Sharing the kinetic energy among the terms of the potential r + r² + r³ in four dimensions

In the continuum in four dimensions, H = −∇² + V(r) (ħ = 1, mass ½), with V(r) = r + r² + r³. Bound the lowest level E for ℓ = 0, ℓ = 2 and ℓ = 4 by splitting H into three one-term problems. Errors, in brackets, are relative to the kinetic energy.

Bounds are rounded outwards (lower ones down, upper ones up), and the scaled levels ε are rounded down. Errors come from the printed numbers.

Give each term a share x of T = −∇². The lowest level of a sum is at least the sum of the lowest levels, which by scaling are x^(1/3) ε for r, √x ε for r² and x^(3/5) ε for r³. Each ε is the level for coefficients of unit size. It depends on λ, where the centrifugal term is (λ² − ¼)/r². For r², ε = 2 + 2λ. Validated node counts bound ε from below in the other cases. The best shares make ⟨T⟩ equal in the pieces' own ground states. Next, λ²/r² can have its own shares y, so that a piece's kinetic part is proportional to x(−d²/dr² − 1/(4r²)) + yλ²/r², and its own λ is λ√(y/x). The best y make the pieces agree on ⟨1/r²⟩ too. Moments are uncertified, as is a piece's slack, which is its energy in the true state minus its lowest level. Errors are measured from the middle of the true level's interval.

For ℓ = 0, λ = 1, and the true level has 7.074616 < E < 7.074617, ⟨T⟩ ≈ 3.63 and ⟨1/r²⟩ ≈ 1.78. With ε = 2.87209, 4 and 4.78991, equal shares give 1.991 + 2.309 + 2.478, or E ≥ 6.77 (8.4%), and ⟨T⟩ ≈ 1.99, 3.46 and 4.46. Shares 0.136, 0.304 and 0.56 give 1.47699 + 2.20545 + 3.38252, or E ≥ 7.0649 (0.27%), with ⟨T⟩ ≈ 3.62, 3.63 and 3.62, and ⟨1/r²⟩ ≈ 1.92, 1.81 and 1.73. With both kinds of share:
term | x | y | own λ | ε | level | ⟨1/r²⟩ | share of slack
r | 0.11 | 0.159 | 1.2023 | 3.07456 | 1.47315 | 1.78 | 57%
r² | 0.29 | 0.314 | 1.0406 | 4.08111 | 2.19774 | 1.78 | 12%
r³ | 0.6 | 0.527 | 0.93719 | 4.61801 | 3.39896 | 1.79 | 31%
This sums to E ≥ 7.0698 (0.13%), so y removes 50% of the error. The radial function exp(−½(r/b)²) has ⟨H⟩ ≈ 2/b² + 1.32934b + 2b² + 3.32335b³. At b = 0.742 that is 3.63264 + 0.98637 + 1.10113 + 1.35765, so E ≤ 7.0778 (0.088%). The radial function exp(−½(r/b)^2.1) has ⟨H⟩ ≈ 2.191347/b² + 1.273536b + 1.82706b² + 2.883684b³. At b = 0.777 that is 3.629686 + 0.989537 + 1.103049 + 1.352729, so E ≤ 7.07501 (0.011%).

For ℓ = 2, λ = 3, and the true level has 14.434811 < E < 14.434812, ⟨T⟩ ≈ 7.68 and ⟨1/r²⟩ ≈ 0.631. With ε = 4.65816, 8 and 10.6924, equal shares give 3.2298 + 4.6188 + 5.5310, or E ≥ 13.37 (14%), and ⟨T⟩ ≈ 3.23, 6.93 and 9.96. Shares 0.0909, 0.271 and 0.6381 give 2.09445 + 4.16461 + 8.16598, or E ≥ 14.4250 (0.13%), with ⟨T⟩ ≈ 7.68, 7.68 and 7.68, and ⟨1/r²⟩ ≈ 0.661, 0.640 and 0.623. With both kinds of share:
term | x | y | own λ | ε | level | ⟨1/r²⟩
r | 0.068 | 0.0993 | 3.6253 | 5.14695 | 2.10081 | 0.632
r² | 0.25 | 0.279 | 3.1692 | 8.33845 | 4.16923 | 0.631
r³ | 0.682 | 0.6217 | 2.8643 | 10.2697 | 8.16260 | 0.632
This sums to E ≥ 14.4326 (0.029%), so y removes 77% of the error. The radial function r² exp(−½(r/b)^2.1) has ⟨H⟩ ≈ 4.50421925/b² + 1.829775b + 3.554086b² + 7.27961b³. At b = 0.766 that is 7.676478 + 1.401608 + 2.085381 + 3.271858, so E ≤ 14.43533 (0.0068%).

For ℓ = 4, λ = 5, and the true level has 22.200057 < E < 22.200058, ⟨T⟩ ≈ 12.0 and ⟨1/r²⟩ ≈ 0.397. With ε = 6.14867, 12 and 17.2122, equal shares give 4.26 + 6.93 + 8.90, or E ≥ 20.0 (18%), and ⟨T⟩ ≈ 4.26, 10.4 and 16.0. Shares 0.0702, 0.248 and 0.6818 give 2.53645 + 5.97595 + 13.67825, or E ≥ 22.1906 (0.079%), with ⟨T⟩ ≈ 12.0, 12.0 and 12.0, and ⟨1/r²⟩ ≈ 0.410, 0.402 and 0.394. With both kinds of share:
term | x | y | own λ | ε | level | ⟨1/r²⟩
r | 0.05 | 0.0748 | 6.1156 | 6.90483 | 2.54376 | 0.397
r² | 0.22 | 0.254 | 5.3725 | 12.7449 | 5.97789 | 0.397
r³ | 0.73 | 0.6712 | 4.7944 | 16.5195 | 13.67699 | 0.397
This sums to E ≥ 22.1986 (0.012%), so y removes 85% of the error. The radial function r⁴ exp(−½(r/b)^2.1) has ⟨H⟩ ≈ 6.8742/b² + 2.24377b + 5.23888b² + 12.68964b³. At b = 0.755 that is 12.059471 + 1.694046 + 2.986293 + 5.461226, so E ≤ 22.20104 (0.0082%).